Supersymmetric fermions on a graph of seven sites and twelve bonds

Spinless fermions may not occupy both ends of a bond, and the bonds are 1–2, 1–3, 2–4, 2–5, 3–5, 3–6, 4–5, 4–6, 4–7, 5–6, 5–7, 6–7. Pᵢ projects on the states with all neighbours of i empty, and H = Σᵢ λᵢ²Pᵢ + Σ λᵢλⱼ(Pᵢc†ᵢcⱼPⱼ + h.c.), the second sum over bonds. Find the lowest eigenvalue E₀, and the particle numbers N at which it occurs, for
  (a) λ = (1, 3, 2, 3, 3, 2, 1)
  (b) λ = (3, 1, 1, 3, 1, 3, 2)
  (c) λ = (1, 3, 3, 1, 1, 1, 3)
  (d) λ = (3, 3, 3, 1, 1, 1, 1)

(a) Q = Σ λᵢcᵢPᵢ has Q² = 0 and QQ† + Q†Q = H. So H ≥ 0, and Q pairs every state of positive energy with one of the other parity. Counting configurations by N gives Witten's index 1 − 7 + 9 − 1 = 2, so E₀ = 0. With kets listing the occupied sites, created in ascending order, Q|i⟩ = λᵢ|∅⟩ and
  Q|14⟩ = −3|1⟩ + |4⟩; Q|15⟩ = −3|1⟩ + |5⟩; Q|16⟩ = −2|1⟩ + |6⟩; Q|17⟩ = −|1⟩ + |7⟩; Q|23⟩ = −2|2⟩ + 3|3⟩; Q|26⟩ = −2|2⟩ + 3|6⟩; Q|27⟩ = −|2⟩ + 3|7⟩; Q|34⟩ = −3|3⟩ + 2|4⟩; Q|37⟩ = −|3⟩ + 2|7⟩
  Q|237⟩ = |23⟩ − 2|27⟩ + 3|37⟩
On N = 1 to 3, Q has the ranks 1, 6, 1, whatever the λ, as rescaling each ket by the product of its λᵢ shows. A sector has as many zero-energy states as configurations, minus the ranks of Q into it and out of it. At N = 2 the number of zero-energy states is 9 − 6 − 1 = 2, such as −8|14⟩ + 15|16⟩ − 6|17⟩ + 4|23⟩ − 5|26⟩ + 2|27⟩ + 4|34⟩. On that state Q gives the coefficients 24 − 30 + 6 on |1⟩, −8 + 10 − 2 on |2⟩, 12 − 12 on |3⟩, −8 + 8 on |4⟩, 15 − 15 on |6⟩, −6 + 6 on |7⟩, and Q† gives 4 − 4 on |237⟩. All these sums vanish. So E₀ = 0, and it occurs only at N = 2.

(b) Now
  Q|14⟩ = −3|1⟩ + 3|4⟩; Q|15⟩ = −|1⟩ + 3|5⟩; Q|16⟩ = −3|1⟩ + 3|6⟩; Q|17⟩ = −2|1⟩ + 3|7⟩; Q|23⟩ = −|2⟩ + |3⟩; Q|26⟩ = −3|2⟩ + |6⟩; Q|27⟩ = −2|2⟩ + |7⟩; Q|34⟩ = −3|3⟩ + |4⟩; Q|37⟩ = −2|3⟩ + |7⟩
  Q|237⟩ = 2|23⟩ − |27⟩ + |37⟩
On N = 1 to 3, Q has the ranks 1, 6, 1. At N = 2 the number of zero-energy states is 9 − 6 − 1 = 2, such as 4|16⟩ − 6|17⟩ + 6|23⟩ − 12|26⟩ + 15|27⟩ + 3|37⟩. On that state Q gives the coefficients −12 + 12 on |1⟩, −6 + 36 − 30 on |2⟩, 6 − 6 on |3⟩, 12 − 12 on |6⟩, −18 + 15 + 3 on |7⟩, and Q† gives 12 − 15 + 3 on |237⟩. All these sums vanish. So E₀ = 0, and it occurs only at N = 2.

(c) Now
  Q|14⟩ = −|1⟩ + |4⟩; Q|15⟩ = −|1⟩ + |5⟩; Q|16⟩ = −|1⟩ + |6⟩; Q|17⟩ = −3|1⟩ + |7⟩; Q|23⟩ = −3|2⟩ + 3|3⟩; Q|26⟩ = −|2⟩ + 3|6⟩; Q|27⟩ = −3|2⟩ + 3|7⟩; Q|34⟩ = −|3⟩ + 3|4⟩; Q|37⟩ = −3|3⟩ + 3|7⟩
  Q|237⟩ = 3|23⟩ − 3|27⟩ + 3|37⟩
On N = 1 to 3, Q has the ranks 1, 6, 1. At N = 2 the number of zero-energy states is 9 − 6 − 1 = 2, such as −9|14⟩ + 18|16⟩ − 3|17⟩ + |23⟩ − 6|26⟩ + |27⟩ + 3|34⟩. On that state Q gives the coefficients 9 − 18 + 9 on |1⟩, −3 + 6 − 3 on |2⟩, 3 − 3 on |3⟩, −9 + 9 on |4⟩, 18 − 18 on |6⟩, −3 + 3 on |7⟩, and Q† gives 3 − 3 on |237⟩. All these sums vanish. So E₀ = 0, and it occurs only at N = 2.

(d) Now
  Q|14⟩ = −|1⟩ + 3|4⟩; Q|15⟩ = −|1⟩ + 3|5⟩; Q|16⟩ = −|1⟩ + 3|6⟩; Q|17⟩ = −|1⟩ + 3|7⟩; Q|23⟩ = −3|2⟩ + 3|3⟩; Q|26⟩ = −|2⟩ + 3|6⟩; Q|27⟩ = −|2⟩ + 3|7⟩; Q|34⟩ = −|3⟩ + 3|4⟩; Q|37⟩ = −|3⟩ + 3|7⟩
  Q|237⟩ = |23⟩ − 3|27⟩ + 3|37⟩
On N = 1 to 3, Q has the ranks 1, 6, 1. At N = 2 the number of zero-energy states is 9 − 6 − 1 = 2, such as −9|14⟩ + 10|16⟩ − |17⟩ + 3|23⟩ − 10|26⟩ + |27⟩ + 9|34⟩. On that state Q gives the coefficients 9 − 10 + 1 on |1⟩, −9 + 10 − 1 on |2⟩, 9 − 9 on |3⟩, −27 + 27 on |4⟩, 30 − 30 on |6⟩, −3 + 3 on |7⟩, and Q† gives 3 − 3 on |237⟩. All these sums vanish. So E₀ = 0, and it occurs only at N = 2.